Barta's bound for the XXZ model on an 18-site fragment of the honeycomb lattice

For 18 spins 1/2, H = Σ (SᵢˣSⱼˣ + SᵢʸSⱼʸ + 2 SᵢᶻSⱼᶻ) over 20 bonds: 1–2, 2–3, 2–4, 3–5, 4–8, 5–6, 5–9, 6–10, 7–11, 8–9, 8–12, 9–13, 10–11, 10–14, 11–15, 12–16, 13–14, 13–17, 16–17, 16–18. Bound the lowest energy E with total Sᶻ = 1, and the step from E to the lowest energy with Sᶻ = 2.

Bounds are rounded outwards (lower ones down, upper ones up) unless marked “about”, and the stars' minima are rounded down. Errors and the step's range come from the printed bounds.

Rotating the sublattice {2,5,7,8,10,13,15,16} by π about z (Marshall) makes every exchange element −1/2, so E ≥ min Hψ/ψ for any ψ > 0 on the 43,758 configurations with 8 spins down. If a counts antiparallel bonds, ψ = 1 has Hψ/ψ = 10 − 1.5a. As a is at most 20 and averages 20×2×8×10/(18×17) = 1600/153, −20 ≤ E ≤ −5.686.

Take ψ = tᵃ with t = 1.6. Exchanging an antiparallel bond's spins adds −½t^(the change in a) to the diagonal energy. The worst configuration at each a:
a | configurations | down spins of the worst | Hψ/ψ
20 | 1 | {2,5,7,8,10,13,15,16} | −10 − ½(4t⁻² + 12t⁻³ + 4t⁻⁴) ≥ −12.552
18 | 14 | {1,5,7,8,10,13,15,16} | −8 − ½(t² + 2t⁻¹ + 3t⁻² + 8t⁻³ + 4t⁻⁴) ≥ −11.773
17 | 82 | {2,5,6,7,8,13,15,16} | −7 − ½(t³ + 2 + 2t⁻¹ + 3t⁻² + 7t⁻³ + 2t⁻⁴) ≥ −12.267
16 | 252 | {2,5,7,8,9,10,15,16} | −6 − ½(t⁴ + 6t⁻¹ + 4t⁻² + 4t⁻³ + t⁻⁴) ≥ −12.498
15 | 852 | {1,5,6,7,8,13,15,16} | −5 − ½(t³ + t² + t + 2 + 2t⁻¹ + 2t⁻² + 4t⁻³ + 2t⁻⁴) ≥ −11.785
14 | 2200 | {1,5,7,8,9,10,15,16} | −4 − ½(t⁴ + t² + 2t + 4t⁻¹ + 3t⁻² + 2t⁻³ + t⁻⁴) ≥ −12.314
13 | 4142 | {2,5,6,7,9,13,15,16} | −3 − ½(t⁴ + t³ + 2t + 2 + 3t⁻¹ + 2t⁻² + 2t⁻³) ≥ −12.498
12 | 6323 | {2,5,7,9,11,13,15,16} | −2 − ½(2t⁴ + 2t + 4t⁻¹ + 2t⁻² + 2t⁻³) ≥ −12.039
11 | 7732 | {1,5,6,8,9,10,11,16} | −1 − ½(t⁴ + 2t³ + t² + t + 2 + 2t⁻¹ + t⁻² + t⁻³) ≥ −12.396
10 | 7672 | {1,3,4,8,10,11,12,14} | −½(t⁴ + 3t³ + t + 2 + t⁻¹ + t⁻² + t⁻³) ≥ −11.851
9 | 6398 | {1,2,3,10,11,12,14,16} | 1 − ½(5t³ + t + 3) ≥ −11.540
8 | 4383 | {1,5,6,8…12} | 2 − ½(t⁴ + 4t³ + t² + 2) ≥ −11.749
7 | 2396 | {3,5,7,8,9,12,13,14} | 3 − ½(6t³ + t²) ≥ −10.568
6 | 936 | {1,2,4,6,8,10,12,14} | 4 − ½(2t⁴ + 4t³) ≥ −10.746
5 | 302 | {2,3,4,7,8,11,12,15} | 5 − ½(2t⁴ + 2t³ + t²) ≥ −6.930
4 | 65 | {1…6,10,14} | 6 − ½(2t⁴ + 2t³) ≥ −4.650
3 | 8 | {1…6,8,9} | 7 − ½(t⁴ + 2t³) ≥ −0.373
So E ≥ −12.552. Raising t worsens the row a = 16, and lowering it a = 20. Numerically, those values of a hold 5.3% and 56% of the true state's weight.

For comparison, a star of d bonds with Sᶻ = m has its lowest level at −Δ/4 − ½√((d+1)²/4 + (Δ² − 1)m²) if |m| ≤ (d − 1)/2, where Δ = 2 is the zz coupling. Its polarized states, at Δd/4, lie higher. H is the sum of the stars of 1 and 3 bonds around {2,5,7,8,10,13,15,16}, with the minima −0.5 − 2/4 and −0.5 − ½√(2² + 3×1²), so E ≥ −2×1 − 6×1.823 = −12.938.

The eigenvector certifies −11.65110 ≤ E ≤ −11.65109. Barta's and Rayleigh's bounds, each optimized, with parameters counted after symmetry and errors relative to that upper end:
  tᵃ (1 parameter): −12.537 (7.6%) and −10.627 (8.8%)
  a factor per bond and site (21 parameters, 0.6 s): −11.975 (2.8%) and −11.328 (2.8%)
  + pairs at distance 2 (38 parameters, 3 s): −11.857 (1.8%) and −11.570 (0.70%)
  + all pairs (76 parameters, 6 s): −11.770 (1.0%) and −11.611 (0.34%)
Rayleigh's best t is about 2.509, and at its unrounded value Barta's bound is about −67.2.

With 7 spins down, such functions give [−11.389, −11.179]. So by them alone the step lies between −11.389 + 11.611 = 0.222 and −11.179 + 11.77 = 0.591. That sector's eigenvector certifies [−11.22601, −11.22600], and the two eigenvectors narrow the difference to [0.42508, 0.4251].